Bounds on ground-state correlations in the spinless t–V model on the zigzag ladder at n = 4/5

Spinless fermions move on an infinite one-dimensional lattice. The bonds are of two types:
  α (first neighbours): j–(j+1), with t = 1, V = 0.5
  β (second neighbours): j–(j+2), with t = 0.3, V = 0.15
Each site has four bonds.

  H = Σ_bonds [−t T_ij + V n_i n_j],

with T_ij = c†_i c_j + h.c. and n_i = c†_i c_i. There are n = 4/5 fermions per site, and e is the ground-state energy per site. What can be proved about ⟨n_0 n_1⟩ and ⟨T_02⟩ and about other local means, in any ground state averaged over the translations and point symmetries of H?

Bounds and proved ranges are rounded outwards (lower ends down, upper ends up), and a tiny safety margin can shift even round values. Percentages and ratios come from the printed numbers.

The state's expectation values (moments) have the given density, and obey four more kinds of constraint. Minimizing and maximizing a mean over all symmetric moments that do so is a semidefinite program, whose dual certifies the range.

Positivity: ⟨O†O⟩ ≥ 0 for every O on one bond, and for all linear combinations of the following. Operators are taken from windows: those of radius 0 to 4, counted in bonds, around the sites 0 1 2 3 hold 4, 8, 12, 16 and 20 sites. The largest supplies c_i. That of radius 3 supplies n_i; c†_i c_j; c_i c_j; ñ_i c_j; ñ_i c_l. Here a pair i, j is a bond; l is two bonds from i; ñ_i = n_i − ½. Adjoints are included. Positivity is also imposed for all O on the sites 0 1 2 3 4 5. These involve 778 moments and give e ≥ 0.108347.

Energy: a ground state lies below every trial state. Uncorrelated sites, filled at random, have energy 0.416. A Hartree–Fock state with about equal densities on all sites gives e ≤ 0.111695. Matrix-product states of bond dimension 16, 40 and 100 give e ≤ 0.109097, 0.109091 and 0.109090. So the moments' energy is held below 0.109090.

Stationarity: ⟨[H, O]⟩ = 0 for every number-conserving O. A search among O of low degree gave nine independent equations with no new moments, raising the bound to 0.108371.

Stability: the state is a ground state of H − μN for some chemical potential μ, so ⟨O†[H − μN, O]⟩ ≥ 0. This is imposed for linear combinations of one-site operators from the window of radius 3. Since μ is unknown, they have to conserve N. For Hermitian O it is the sum rule ⟨[O, [H, O]]⟩ ≥ 0:
  O = n_0 gives 2⟨T_01⟩ + 0.6⟨T_02⟩ ≥ 0.

The table has the proved ranges as constraints are added, and then as some are weakened again.
constraints | ⟨n_0 n_1⟩ | ⟨T_02⟩ | seconds
single bonds and energy | 0.5999 to 0.6957 | −0.397 to 0.401 | <0.1
positivity and energy | 0.5999 to 0.6024 | −0.299 to −0.207 | 9
+ stationarity | 0.6001 to 0.6018 | −0.295 to −0.210 | 9
+ stability | 0.6001 to 0.6018 | −0.295 to −0.210 | 10
no energy ceiling | 0.5999 to 0.8001 | −0.310 to 0.379 | 9
no energy ceiling and no stability | 0.5999 to 0.8001 | −0.377 to 0.379 | 8
For ⟨T_02⟩, stationarity narrows the range by 7.6%. With no ceiling it is 8.1 times as wide, and there stability cuts 8.9% of the range.

With all constraints, the proved ranges are these, beside uncertified values.
mean | bonds apart | proved range | best trial state | mean field
⟨T_02⟩ | 1 | −0.295 to −0.210 | −0.271 | −0.303
⟨T_01⟩ | 1 | 0.345 to 0.372 | 0.364 | 0.374
⟨T_03⟩ | 2 | 0.059 to 0.195 | 0.159 | 0.202
⟨T_04⟩ | 2 | −0.094 to 0.055 | −0.062 | −0.093
⟨T_06⟩ | 3 | −0.018 to 0.138 | 0.034 | 0.062
⟨T_05⟩ | 3 | −0.118 to 0.017 | −0.002 | −0.00001
⟨T_08⟩ | 4 | −0.092 to 0.108 | 0.032 | 0.075
⟨T_07⟩ | 4 | −0.129 to 0.059 | −0.041 | −0.086
⟨n_0 n_1⟩ | 1 | 0.6001 to 0.6018 | 0.6008 | 0.6050
⟨n_0 n_2⟩ | 1 | 0.6028 to 0.6110 | 0.6069 | 0.6171
⟨n_0 n_3⟩ | 2 | 0.616 to 0.633 | 0.624 | 0.630
⟨n_0 n_4⟩ | 2 | 0.634 to 0.656 | 0.645 | 0.638
⟨n_0 n_5⟩ | 3 | 0.633 to 0.668 | 0.652 | 0.640
⟨n_0 n_6⟩ | 3 | 0.616 to 0.668 | 0.643 | 0.639
⟨n_0 n_7⟩ | 4 | 0.604 to 0.666 | 0.633 | 0.638
⟨n_0 n_8⟩ | 4 | 0.600 to 0.672 | 0.633 | 0.639

The ranges prove, for instance, ⟨n_0 n_2⟩ > ⟨n_0 n_1⟩ and ⟨n_0 n_4⟩ > ⟨n_0 n_3⟩. They exclude the mean-field value of ⟨T_02⟩, ⟨T_01⟩, ⟨T_03⟩, ⟨n_0 n_1⟩ and ⟨n_0 n_2⟩. The energy itself is known to 0.23% of the 0.306910 gained over the uncorrelated sites: 0.108371 ≤ e ≤ 0.109090.